Bose–Hubbard model on the nbo net at filling 1/3

Each site of the infinite nbo net (the face and edge centres of a cubic lattice, with square-planar bonds) holds any number of bosons, n = b†b. A site has 4 neighbours.
H = −Σ_⟨ij⟩ K_ij + Σ u_i, with K_ij = b_i†b_j + h.c. and u = 4n(n − 1).
Bound e, the lowest energy per site at mean density ⟨n⟩ = 1/3.

Bounds and percentage ranges are rounded outwards (lower ends down, upper ends up). Gaps and other percentages come from the printed numbers.

Anderson's bound writes H as a sum of overlapping cluster Hamiltonians h, each at least its lowest level. A chemical potential handles the density: replacing u by v = u + 4n shifts e by 4/3. Each h conserves N = Σ n, so small N can be diagonalized (levels at or near the minimum are rounded down, to certified floors). For the tail of large N, h is bounded by a sum of one-site floors, since ±K_ij ≤ n_i + n_j.
A bond has h = −K₁₂ + ¼(v₁ + v₂). On |1, 1⟩, |2, 0⟩ (symmetrized) it is [2, −2; −2, 4]. For N = 0…2 the lowest levels are 0, −0.0001, 0.764. For whole n the floor is n² − n ≥ 0 on each end, so h ≥ 0 for all N. So e ≥ −4/3 + 2 × (−0.0001) ≥ −1.334.

For the star of bonds around a site, let h be 0.53u + 1.54n at the centre, plus the mean of 0.47u + 1.49n − 2K over its 4 neighbours. For N = 0…5 the lowest levels are 0, −0.2017, −0.2022, −0.041, 0.287, 0.835. For whole n the floor is 2.12n² − 2.58n ≥ 0.79n − 1.25 on the centre and 0.47n² − 0.5975n ≥ 0.79n − 0.9175 on each of 4 tips, so h ≥ 0.79N − 4.92, which is at least −0.18 from N = 6 on. The stars add up to H with u replaced by u + 3.03n, so e ≥ −1.01 − 0.2022 ≥ −1.213.

Trial states bound e from above. The best Gutzwiller product of one-site states that was found has probabilities P(0), P(1), … ≈ 0.682, 0.303, 0.015, <0.001, … with |⟨b⟩| = 0.55. From its unrounded amplitudes, on-site energy 0.124 and hopping −1.221 give e ≤ −1.097. Products of clusters of 2 sites, holding 1/4 of the bonds, give −1.102. Those of 4 sites, holding 3/8 of the bonds, give −1.105.

In the table, a cluster's bonds first have equal weights within a class, each with its share of its ends. Then each u, n and bond gets its own weight. The chemical potential is optimized for every entry. Sectors up to the listed N are certified one by one, on symmetric states, which hold the lowest level by Perron–Frobenius. A double star is a bond and every bond that touches it. Gaps from the reweighted bounds to −1.105 are relative to T = 1.22, the size of the hopping energy in the cluster product.
clusters | sites | N ≤ | states in the largest sector | e ≥ (equal) | e ≥ (reweighted) | gap | seconds
bonds | 2 | 24 | 13 | −1.334 | −1.334 | 19% | 0.07
stars | 5 | 6 | 27 | −1.213 | −1.212 | 8.8% | 0.07
hexagons | 6 | 7 | 76 | −1.229 | −1.229 | 10% | 0.05
double stars | 8 | 11 | 1425 | −1.189 | −1.181 | 6.2% | 0.6

Once averaged over the lattice's symmetries, a state has the same ⟨n⟩, ⟨u⟩ and ⟨K⟩ throughout each class, and reweighting exploits that. The optimum of the equally weighted double stars has these uncertified averages:
part | averages | its best share of the class's u or K
α: 2 sites of degree 4 | ⟨n⟩ = 0.34, ⟨u⟩ = 0.077 | 0.67
β: 6 sites of degree 1 | ⟨n⟩ = 0.33, ⟨u⟩ = 0.064 | 0.33
1 bond α–α | ⟨K⟩ = 0.58 | 0.29
6 bonds α–β | ⟨K⟩ = 0.64 | 0.71
After reweighting, ⟨u⟩ = 0.078 on sites and ⟨K⟩ = 0.63 on bonds. Leaving the weights of n, of u or of the bonds unoptimized gives −1.185, −1.182 or −1.189. With all weights free, also making equivalent sites agree on every P(n) up to n = 4 adds nothing visible. At the reweighted optimum (−1.181) the 8-site cluster has N = 2 and 3 with weights 0.33 and 0.67, and P(n) ≈ 0.676, 0.314, 0.010, <0.001, … on a site of degree 4, against 0.681, 0.305, 0.014, <0.001, … in the cluster product. Thus −1.181 ≤ e ≤ −1.105, and the Gutzwiller bound is too high by 0.65% to 6.9% of T.

With the hopping scaled by s, using reweighted double stars:
s | e ≥ | Gutzwiller e ≤ | its largest |⟨b⟩|
1/4 | −0.273 | −0.239 | 0.51
1/2 | −0.565 | −0.508 | 0.53
3/4 | −0.869 | −0.796 | 0.54
5/4 | −1.498 | −1.405 | 0.56
3/2 | −1.818 | −1.720 | 0.56
2 | −2.466 | −2.358 | 0.57
As e is concave in s, the true hopping energy at s = 1 is at least (−2.466 + 1.105)/1 = −1.361 and at most (−1.105 + 0.273)/0.75 < −1.109.